Lowest level of a polyomino of 17 squares with attractive walls

· · · · A
B C D E F
G H I J K
L M N O ·
P Q · · ·

In the union of these 17 unit squares, a particle has the energy ∫|∇ψ|² + ∮αψ², so that ∂ψ/∂n + αψ = 0 on the boundary. Here α = −1 on every wall. Bound the lowest eigenvalue λ, in the continuum. Also bound s = ∫ψ² over the walls with α = −1, for the normalized ground state.

Bounds are rounded outwards (lower ones down, upper ones up). Gaps and the bounds on s come from the printed numbers.

A constant ψ gives λ ≤ (−1×20)/17 = −20/17. Along a straight run of squares, the energy per unit probability is at least the lowest level of an interval with the same length and end coefficients.

direction | runs | length | α at the ends | level ≥
along x | A | 1 | −1, −1 | −2.383
along x | BCDEF, GHIJK | 5 | −1, −1 | −1.026
along x | LMNO | 4 | −1, −1 | −1.067
along x | PQ | 2 | −1, −1 | −1.440
along y | AFK, DIN, EJO | 3 | −1, −1 | −1.170
along y | BGLP, CHMQ | 4 | −1, −1 | −1.067

No square's two runs are cheaper than A's, so slicing gives λ ≥ −3.553.

From above, try a piecewise bilinear ψ with these corner values:

 ·  ·  ·  · 19 19
 0  0  0  1  4  7
 0  0  0  0  1  2
 0  0  0  0  1  2
 0  0  0  0  1  ·
 0  0  0  ·  ·  ·

Summed over A to Q, ∫|∇ψ|² = (1116 + 0 + 0 + 4 + 52 + 124 + 0 + 0 + 0 + 6 + 6 + 0 + 0 + 0 + 6 + 0 + 0)/6 = 219 and ∫ψ² = (5958 + 0 + 0 + 4 + 106 + 502 + 0 + 0 + 0 + 12 + 84 + 0 + 0 + 0 + 12 + 0 + 0)/36 = 371/2. The integral of ψ² is 2191/3 where α = −1. So λ ≤ −3068/1113 ≤ −2.756.

Hersch's method gives each shared edge its own number p, and adds p∫ψ² over that edge to the energy on one side and −p∫ψ² on the other, which changes nothing in total. Each square then separates into intervals with these Robin coefficients at their ends (α at walls), and λ is at least the lowest square's level. The table gives each interval's two coefficients and its ground state, with rounded constants and coordinates measured within the square, and adds up the exact levels, each rounded down.

square | x ends: ground state | y ends: ground state | level ≥
A | (−1, −1): cosh(1.54x − 0.77) | (1.5, −1): sinh(0.929y + 0.72) | −2.383 − 0.864 = −3.247
B | (−1, −0.8): cosh(1.46(1−x) − 0.62) | (0.9, −1): cosh(1.02y + 1.4) | −2.125 − 1.033 = −3.158
C | (0.8, −1.4): cosh(1.45x + 0.62) | (0.9, −1): cosh(1.02y + 1.4) | −2.090 − 1.033 = −3.123
D | (1.4, −1.4): exp(1.4x) | (1, −1): exp(y) | −1.960 − 1.000 = −2.960
E | (1.4, −1.4): exp(1.4x) | (0.9, −1): cosh(1.02y + 1.4) | −1.960 − 1.033 = −2.993
F | (1.4, −1): sinh(0.942x + 0.82) | (1, −1.5): cosh(1.53y + 0.78) | −0.889 − 2.341 = −3.230
G | (−1, −0.9): cosh(1.50(1−x) − 0.69) | (0.7, −0.9): cosh(0.941y + 0.96) | −2.248 − 0.886 = −3.134
H | (0.9, −1.4): cosh(1.44x + 0.74) | (0.3, −0.9): cosh(1.03y + 0.30) | −2.065 − 1.071 = −3.136
I | (1.4, −1.4): exp(1.4x) | (0.5, −1): cosh(1.09y + 0.50) | −1.960 − 1.184 = −3.144
J | (1.4, −1.5): cosh(1.51x + 1.7) | (0.9, −0.9): exp(0.9y) | −2.267 − 0.810 = −3.077
K | (1.5, −1): sinh(0.929x + 0.72) | (−1, −1): cosh(1.54y − 0.77) | −0.864 − 2.383 = −3.247
L | (−1, −0.8): cosh(1.46(1−x) − 0.62) | (−0.2, −0.7): cosh(1.03y − 0.20) | −2.125 − 1.057 = −3.182
M | (0.8, −1.8): cosh(1.84x + 0.47) | (0.7, −0.3): sin(0.409y + 0.53) | −3.373 + 0.167 = −3.206
N | (1.8, −1.2): sinh(1.15x + 0.75) | (−1, −0.5): cosh(1.35(1−y) − 0.39) | −1.318 − 1.813 = −3.131
O | (1.2, −1): sinh(0.970x + 1.1) | (−1, −0.9): cosh(1.50(1−y) − 0.69) | −0.941 − 2.248 = −3.189
P | (−1, −0.6): cosh(1.38(1−x) − 0.47) | (−1, 0.2): cosh(1.15(1−y) + 0.18) | −1.908 − 1.326 = −3.234
Q | (0.6, −1): cosh(1.07x + 0.64) | (−1, −0.7): cosh(1.42(1−y) − 0.54) | −1.142 − 2.012 = −3.154

Hence λ ≥ −3.247, set by A and K. Subdividing tightens this. Each row below uses the optimal p on its grid for the lower bound, and Rayleigh–Ritz with piecewise biquadratic functions for the upper one. Graded parts grow as 1:3:5:… from both ends.

parts per side | numbers p | functions | lower | upper | gap/(−upper) | time
1 | 24 | 89 | −3.243 | −3.190 | 1.7% | 10 ms
2 equal | 116 | 313 | −3.220 | −3.198 | 0.69% | 20 ms
4 graded | 504 | 1169 | −3.2078 | −3.2023 | 0.17% | 60 ms
8 graded | 2096 | 4513 | −3.2044 | −3.2029 | 0.047% | 0.2 s
16 graded | 8544 | 17729 | −3.20338 | −3.20300 | 0.012% | 1.0 s

If α = −1 is changed to β, the old ground state shows that the new level is at most −3.20300 + (β + 1)s.

β | lower | upper | hence
−1.5 | −6.0690 | −6.0683 | s ≤ 5.74
−1.1 | −3.7175 | −3.7168 | s ≤ 5.15
−0.9 | −2.7192 | −2.7185 | s ≥ 4.83
−0.5 | −1.0884 | −1.0879 | s ≥ 4.22

The best biquadratic trial state has s = 4.99, with 44.7% along the top of A, 29.8% along the right of AFK, 24.6% along the left of A, 0.6% along the top of BCDE and 0.3% along the other six.